An electron outside a neutral metal sphere

The sphere has radius a = 60 and charge 0, and the electron has ℓ = 2. At height z, with the centrifugal term included, v = 0.25/z − 0.25/(z + 120) − 33/(z + 60)². In atomic units H = −½ d²/dz² + V on the continuum z > 0, with a hard wall at 0 and V = −v. Enclose E, the lowest level.

Bounds are rounded outwards (lower ones down, upper ones up). Gaps and percentages come from the printed numbers.

Near 0, v ≈ 0.25/z − 0.01125, and far out v ≈ −3/(z + 60)² + 108000/(z + 60)⁴.

The positive function ψ = z (z + 47)^(−2.444) exp(−0.198z) has
  Hψ/ψ = V − 0.019602 + 0.25/z − 0.535912/(z + 47) − 4.208568/(z + 47)².
Interval arithmetic shows that this exceeds −0.0218 everywhere, so by Barta's theorem E does too.
Some values, each from the unrounded v:
z | z·v | V | Hψ/ψ
0.2 | 0.248 | −1.24 | −0.0217
0.6 | 0.243 | −0.406 | −0.0217
2 | 0.229 | −0.114 | −0.0217
3 | 0.219 | −0.0730 | −0.0217
5 | 0.201 | −0.0402 | −0.0217
6 | 0.193 | −0.0321 | −0.0217
9 | 0.170 | −0.0189 | −0.0216
20 | 0.111 | −0.00556 | −0.0216
30 | 0.0778 | −0.00259 | −0.0215

Temple's E ≥ ⟨H⟩ − variance/(ρ − ⟨H⟩) needs a floor ρ under all but one level. Counting nodes in a staircase below V gives ρ = −0.0017. The trial φ = z exp(−0.25z) has Hφ = z (−0.03125)exp(−0.25z) + (V + 0.25/z)φ, so ⟨H⟩ ≈ 0.03125 − 0.05288 = −0.02163, the first term being kinetic, with variance 6.38e-7. Subtracting 6.38e-7/0.0199 gives E ≥ −0.02167.

Lehmann's and Ritz's bounds from z (1 + (α − 0.25)z)exp(−αz), with a geometric sequence of α chosen afresh in each row. The moments (uncertified) are Ritz's, and the variance is that of the mixture with the highest Temple bound. Gaps are relative to the binding at the best upper bound.
functions | first α | ratio | ⟨z⟩ | ⟨v⟩ | variance | lower | upper | gap/binding | seconds, given the α
1 | 0.25 | – | 6.00 | 0.0529 | 6.4e-7 | −0.021662 | −0.021629 | 0.0015 | 0.01
2 | 0.24 | 1.2 | 6.18 | 0.0514 | 3.1e-8 | −0.02164994 | −0.02164912 | 3.8e-5 | 0.01
3 | 0.2 | 1.2 | 6.18 | 0.0515 | 1.2e-9 | −0.021649692 | −0.021649680 | 5.5e-7 | 0.01

So −0.021649692 ≤ E ≤ −0.021649680. Half of the variance comes from z < 9.5 with one function, and from z < 25 with 3. Relative to the binding energy, the earlier lower bound falls short of the best upper one by 0.69% (Barta). The state is bound by about 589 meV, 0.33 nm above the wall on average.

Varying a:
a | lower | upper
21 | −0.007434 | −0.007433
42 | −0.017972 | −0.017971
60 | −0.021650 | −0.021649
84 | −0.024240 | −0.024239
168 | −0.027643 | −0.027642